The 4dδ level of FB¹³⁺ at R = 1 bohr

An electron in ℝ³ has H = −½Δ − 9/r_A − 5/r_B in atomic units, with A and B fixed 1 apart. In ξ = r_A+r_B and η = r_B−r_A, 4dδ has axial angular momentum m = 2, one node in ξ and no node in η. We enclose the 4dδ eigenvalue E.

Bounds are rounded outwards (lower ones down, upper ones up). Gaps and percentages come from the printed numbers, unless stated otherwise.

At R = 0 the level is the 4d state of charge 14, at −49/8. At large R, 4dδ becomes A's n = 4 parabolic state with n₁ = 1, n₂ = 0, at −81/32.

With E = −2p², 2r_Ar_B(H−E) splits into
X = −∂(ξ²−1)∂ + 4/(ξ²−1) + p²(ξ²−1) − 14ξ on ξ > 1 and Y = −∂(1−η²)∂ + 4/(1−η²) + p²(1−η²) − 4η on |η| < 1.
Let α be X's second eigenvalue, and β Y's lowest. Both grow with p, and they cancel at the p of 4dδ. So any p and λ with α ≥ λ ≥ −β prove E ≥ −2p², and the reverse inequalities prove the reverse.

For a lower bound take p = 1.6 and λ = −7.7, and put ν = 14/2p = 35/8 and x = 3.2(ξ−1). Expand in Laguerre functions, f = x e^(−x/2) Σ cₖLₖ⁽²⁾(x), whose squared norms go as the binomials C(k+2,2). X is the diagonal 6.4(k+3/2) − ν(ν−1) − 14, plus D†D with D = x d/dx + x/2 − 27/8, minus 6.4/(x+6.4). D†D is a sum of squares that link neighbouring k. The last term is −1 plus more squares, since f²x/(x+6.4) is the minimum of (f−d)² + xd²/6.4 over a second series d with coefficients dₖ. Dropping the squares that reach k ≥ 3 can only lower X + 7.7. It leaves a diagonal tail ≥ 6.73 and this form, exact in the proof and rounded here:
−12.47c₀² − 18.20c₁² + 2.006c₂² + (2.375c₀ + 3c₁)² + 3(1.375c₁ + 4c₂)² + (c₀ − d₀)² + 3(c₁ − d₁)² + 6(c₂ − d₂)² + 0.4688(d₀ − d₁)² + 1.875(d₁ − d₂)².
Gaussian elimination, here and below on the exact form, gives the pivots 1.47 (d₀), −6.51 (c₀), 5.21 (d₁), 5.12 (c₁), 6.92 (d₂), 2.23 (c₂). Each negative one counts an eigenvalue under λ, and with one negative pivot, α ≥ −7.7.

On series Σ (2l+1)uₗPₗ⁽²⁾(η) of associated Legendre functions, Y − 7.7 has the form Σ C(l+2,4)[(2l+1)(l²+l−11.7)uₗ² + 4(l+3)(uₗ−uₗ₊₁)² + 2.56(l+3)(l+4)(uₗ−uₗ₊₂)²/(2l+3)]. Dropping the squares that reach l ≥ 6 leaves a tail ≥ 30.3 and this symmetric 4×4 band matrix:
l | diagonal | to l+1 | to l+2 | pivot
2 | 2.471 | −20 | −10.97 | 2.47
3 | 210.2 | −120 | −59.73 | 48.4
4 | 1671 | −420 | – | 722
5 | 7525 | – | – | 6815
With no negative pivot, β ≥ 7.7 and E ≥ −2(1.6)² ≥ −5.120.

For an upper bound keep every square, but set the coefficients with k ≥ 3 or l ≥ 6 to zero, which can only raise α and β. At p = 1.59, λ = −7.8 and ν = 700/159, X + 7.8 gives
−12.64c₀² − 18.84c₁² + 0.4822c₂² + (2.403c₀ + 3c₁)² + 3(1.403c₁ + 4c₂)² + 6(0.4025c₂)² + (c₀ − d₀)² + 3(c₁ − d₁)² + 6(c₂ − d₂)² + 0.4717(d₀ − d₁)² + 1.887(d₁ − d₂)² + 4.717d₂²,
with pivots 1.47 (d₀), −6.55 (c₀), 5.22 (d₁), 4.84 (c₁), 11.6 (d₂), −3.29 (c₂), so α < −7.8. Y − 7.8 gives Σ C(l+2,4)[(2l+1)(l²+l−11.8)uₗ² + 4(l+3)(uₗ−uₗ₊₁)² + 2.5281(l+3)(l+4)(uₗ−uₗ₊₂)²/(2l+3)], which is about −5.4 at (u₂, u₃, u₄, u₅) = (9, 1, 0, 0). So β < 7.8 and E < −5.056.

Keeping N Laguerre and L Legendre terms, and tuning p, gives these bounds on E. The spreads are the distances between the two bounds on α, and on β, at the true p.
N | L | α spread | β spread | lower | upper | gap/(−E) | time
0 | 0 | – | – | −8.73 | none | – | 6 ms
3 | 2 | 0.02 | 2 | −5.83 | −5.07 | 15% | 9 ms
3 | 4 | 0.02 | 0.007 | −5.0979 | −5.0904 | 0.15% | 7 ms
4 | 6 | 0.0002 | 3×10⁻⁶ | −5.093450 | −5.093388 | 0.0012% | 9 ms
5 | 6 | 1×10⁻⁵ | 3×10⁻⁶ | −5.0934196 | −5.0934162 | 6.7×10⁻⁵% | 8 ms
6 | 8 | 7×10⁻⁷ | 4×10⁻¹⁰ | −5.09341753 | −5.09341735 | 3.5×10⁻⁶% | 8 ms
The first row, with no squares, solves 10p + 7/p − 49/p² = 13. With long cuts but one whole group of squares omitted, the bound is −6.37 without D†D (25% too low), −6.07 without 4(1−η) (19% too low), −5.72 without p²(1−η²) (12% too low) and −5.186 without the differences of the dₖ (1.8% too low).

Uncertified, the eigenfunctions of X and Y for 4dδ have ⟨ξ⟩ = 2.569, ⟨ξ²⟩ = 8.253, ⟨η⟩ = 0.207 and ⟨η²⟩ = 0.179. So ⟨1/r_A⟩ = 2(2.569 + 0.207)/(8.253 − 0.179) = 0.688, ⟨1/r_B⟩ = 2(2.569 − 0.207)/(8.253 − 0.179) = 0.585. Their unrounded values give ⟨−½Δ⟩ = 4.02 and, by the virial theorem, dE/dR = 1.1.

Going through the components of 4d, cuts that reach a gap of 0.01% before rounding give:
level | ξ, η nodes | p | N | L | E
4dσ | 1, 2 | 1.9 | 4 | 7 | [−7.4661, −7.4656]
4dπ | 1, 1 | 1.7 | 4 | 6 | [−5.8600, −5.8597]
4dδ | 1, 0 | 1.6 | 4 | 5 | [−5.0935, −5.0933]
This proves 4dσ < 4dπ < 4dδ.